Weighted Anderson clusters for the spin-(1, 5/2, 1) Heisenberg branched chain

Each cell n ∈ ℤ has spins aₙ, bₙ and cₙ of lengths 1, 5/2 and 1 (ħ = 1), and

H = Σₙ [aₙ·cₙ + cₙ·aₙ₊₁ + 0.5 aₙ·bₙ].

Bound the ground-state energy per cell, e, by sharing each coupling among its copies in a finite cluster, equally and then optimally.

Gaps and percentage ranges come from the printed, rounded bounds, and the ranges are rounded outwards (lower ends down, upper ends up).

If the translates of K add up to H, then e is at least K's lowest level. All bounds are verified and rounded outwards. On the consecutive sites c₁, a₂, b₂, c₂ (written c₁…c₂), equal shares give

K = a₂·c₂ + c₁·a₂ + (1/2) a₂·b₂.

The lowest sectors of K begin at −1.633 for total spin ½ (3 multiplets), −2.664 for 3/2 (6), −3.363 for 5/2 (7) and −4.056 for 7/2 (6). The lowest is a root of 32λ³ + 96λ² − 190λ − 215. So e ≥ −4.056.

On c₁…a₃, equal shares give

K = a₂·c₂ + (1/2) (c₁·a₂ + c₂·a₃ + a₂·b₂).

The lowest sectors of K begin at −3.212 for total spin ½ (9 multiplets), −3.657 for 3/2 (16), −4.1183 for 5/2 (19) and −3.753 for 7/2 (16). So e ≥ −4.119.

The lowest multiplet has ⟨c₁·a₂⟩ = −1.16 and ⟨c₂·a₃⟩ = −1.55. To first order, moving part of a positive coupling to a copy with a higher mean raises the level. Optimizing and rounding gives

K = a₂·c₂ + 0.9 c₁·a₂ + 0.1 c₂·a₃ + 0.5 a₂·b₂.

The lowest sectors of K begin at −3.345 for total spin 3/2, −4.0442 for 5/2, −3.957 for 7/2 and −3.832 for 9/2. So e ≥ −4.045. This cluster's −4.044 in the table below uses the shares before rounding.

Matrix-product states of bond dimension χ give e ≤ −3.886 (χ = 2), −3.936 (χ = 4) and −3.940 (χ = 8 to 48). For 8 of the 11 clusters tried, picked by their results, the table has the lower bound with equal shares, that level's total spin, and the bound with optimized shares. A gap is the distance to −3.940 as a fraction of |e| ≈ 3.940.

cluster | spins | states | equal shares | total spin | gap | optimized | gap | time
c₁…c₂ | 4 | 162 | −4.056 | 7/2 | 2.9% | −4.056 | 2.9% | 0.01 s
c₁…a₃ | 5 | 486 | −4.119 | 5/2 | 4.5% | −4.044 | 2.6% | 0.04 s
a₁…b₂ | 5 | 972 | −4.275 | 4 | 8.5% | −4.275 | 8.5% | 0.03 s
b₁…c₂ | 5 | 972 | −4.056 | degenerate | 2.9% | −4.056 | 2.9% | 0.02 s
a₁…c₂ | 6 | 2916 | −4.115 | 5 | 4.4% | −4.033 | 2.4% | 0.1 s
c₁…b₃ | 6 | 2916 | −4.115 | 5 | 4.4% | −4.033 | 2.4% | 0.1 s
c₁…c₃ | 7 | 8748 | −4.001 | 6 | 1.5% | −3.987 | 1.2% | 0.2 s
c₁…a₄ | 8 | 26244 | −4.057 | 5 | 3.0% | −3.982 | 1.1% | 1 s

So −3.982 ≤ e ≤ −3.940. The lower bound comes from the row c₁…a₄, whose shares are listed below. The cluster a₁…b₂, which cuts c₀·a₁ on the left and a₂·c₂ on the right, leaves an optimized gap of 0.335, which is 3.2 times the 0.104 of c₁…a₃, which cuts a₁·c₁ on the left and a₃·c₃, a₃·b₃ on the right. On c₁…b₃ optimizing gains 0.082. With the rest kept equal, reweighting cₙ·aₙ₊₁ alone recovers 0.3% of the unrounded gain; aₙ·bₙ alone, 62% (separate gains need not add up).

On c₁…a₄, the rounded shares below, listed from left to right, prove e ≥ −3.982. At the optimum, some state of the lowest level gives all copies of a term one mean. The means are uncertified.

term | copies' means at equal shares | new shares | common mean at the optimum | trial state
aₙ·cₙ | −1.34, −1.25 | 0.53, 0.47 | −1.304 | −1.267
cₙ·aₙ₊₁ | −1.25, −1.11, −1.61 | 0.35, 0.59, 0.06 | −1.288 | −1.267
aₙ·bₙ | −2.83, −2.93 | 0.22, 0.28 | −2.778 | −2.814

The classical energy is −3.25, so fluctuations deepen it by 21.2 to 22.6%. Linear spin-wave theory gives −3.9220, above [−3.982, −3.940].

With coupling J on aₙ·bₙ, the cluster c₁…a₃ has these rounded best shares. The upper bounds use χ ≤ 16.

J | equal-share bound | shares of cₙ·aₙ₊₁ | e ≥ | e ≤
0.25 | −3.438 | 0.75, 0.25 | −3.409 | −3.276
0.75 | −4.871 | 1, 0 | −4.754 | −4.669
1 | −5.660 | 1, 0 | −5.5 | −5.436
1.5 | −7.297 | 1, 0 | −7.075 | −7.035